Does a sum of classical squares stay positive?

(a) On the line, with [x, p] = i, let H be the Weyl-ordered operator with the symbol h = (4x² + p² − 1)² + (1/2)p². Prove or refute the claim H ≥ 0, and enclose E₀, the infimum of ⟨H⟩.
(b) As in (a), with h = (4x² + p² − 1)² + p².
(c) As in (a), with h = (4x² + p² − 1)² + 2p².

Bounds are rounded outwards (lower ones down, upper ones up). Gaps and percentages come from the rounded numbers as printed.

(a) Expanded, h = 16x⁴ + 8x²p² + p⁴ − 8x² − 3p²/2 + 1. Weyl ordering turns x²p² into px²p − 1/2. So H = p⁴ + 8px²p − (3/2)p² + 16x⁴ − 8x² − 3.

H is real, so take ψ real. Products are reduced by parts: ∫fψψ′ = −½∫f′ψ², ∫fψ′ψ″ = −½∫f′ψ′² and ∫fψψ″ = ∫(½f″ψ² − fψ′²).

The squares
  ‖ψ″ − 4x²ψ + 2ψ‖² = ⟨p⁴ + 8px²p − 4p² + 16x⁴ − 16x² − 4⟩
  (5/2)‖ψ′ + (44/25)xψ‖² = ⟨(5/2)p² + (968/125)x² − 22/5⟩
  (32/125)‖xψ‖² = ⟨(32/125)x²⟩
add up to ⟨H − 27/5⟩, so E₀ ≥ 27/5 = 5.4.

The state e^(−x²) has ⟨p⁴⟩ = 3, ⟨px²p⟩ = 3/4, ⟨p²⟩ = 1, ⟨x⁴⟩ = 3/16 and ⟨x²⟩ = 1/4, so E₀ ≤ 3 + 6 − 3/2 + 3 − 2 − 3 = 11/2 = 5.5.

So 5.400 ≤ E₀ ≤ 5.500, a gap of 1.8% of |E₀|. Numerically (uncertified) E₀ ≈ 5.4939. On the same scale the lower bound misses it by 1.7%, and the upper by 0.11%. The claim holds here. It can fail: the symbol x²p² gives px²p − 1/2, whose infimum is −1/4.

(b) Expanded, h = 16x⁴ + 8x²p² + p⁴ − 8x² − p² + 1. So H = p⁴ + 8px²p − p² + 16x⁴ − 8x² − 3.

The squares
  ‖ψ″ − 4x²ψ + (41/20)ψ‖² = ⟨p⁴ + 8px²p − (41/10)p² + 16x⁴ − (82/5)x² − 1519/400⟩
  (31/10)‖ψ′ + (51/31)xψ‖² = ⟨(31/10)p² + (2601/310)x² − 51/10⟩
  (3/310)‖xψ‖² = ⟨(3/310)x²⟩
add up to ⟨H − 2359/400⟩, so E₀ ≥ 2359/400 > 5.897.

The state e^(−x²) has ⟨p⁴⟩ = 3, ⟨px²p⟩ = 3/4, ⟨p²⟩ = 1, ⟨x⁴⟩ = 3/16 and ⟨x²⟩ = 1/4, so E₀ ≤ 3 + 6 − 1 + 3 − 2 − 3 = 6.

So 5.897 ≤ E₀ ≤ 6.000, a gap of 1.7% of |E₀|. Numerically (uncertified) E₀ ≈ 5.9762. On the same scale the lower bound misses it by 1.3%, and the upper by 0.40%. The claim holds here.

(c) Expanded, h = 16x⁴ + 8x²p² + p⁴ − 8x² + 1. So H = p⁴ + 8px²p + 16x⁴ − 8x² − 3.

The squares
  ‖ψ″ − 4x²ψ + (17/8)ψ‖² = ⟨p⁴ + 8px²p − (17/4)p² + 16x⁴ − 17x² − 223/64⟩
  (17/4)‖ψ′ + (49/34)xψ‖² = ⟨(17/4)p² + (2401/272)x² − 49/8⟩
  (47/272)‖xψ‖² = ⟨(47/272)x²⟩
add up to ⟨H − 423/64⟩, so E₀ ≥ 423/64 > 6.609.

Mixing xψ′ into the squares does better:
  ‖ψ″ + 4x²ψ + 4xψ′ + (11/6)ψ‖² = ⟨p⁴ + 8px²p − (23/3)p² + 16x⁴ − (100/3)x² + 145/36⟩
  (23/3)‖ψ′ + (83/46)xψ‖² = ⟨(23/3)p² + (6889/276)x² − 83/6⟩
  (103/276)‖xψ‖² = ⟨(103/276)x²⟩
These add up to ⟨H − 245/36⟩, so E₀ ≥ 245/36 > 6.805.

The state e^(−7x²/8) has ⟨p⁴⟩ = 147/64, ⟨px²p⟩ = 3/4, ⟨x⁴⟩ = 12/49 and ⟨x²⟩ = 2/7, so E₀ ≤ 147/64 + 6 + 192/49 − 16/7 − 3 = 21731/3136 < 6.930.

So 6.805 ≤ E₀ ≤ 6.930, a gap of 1.8% of |E₀|. Numerically (uncertified) E₀ ≈ 6.9090. On the same scale the lower bounds 6.609 and 6.805 miss it by 4.3% and 1.5%, and the upper by 0.30%. The claim holds here.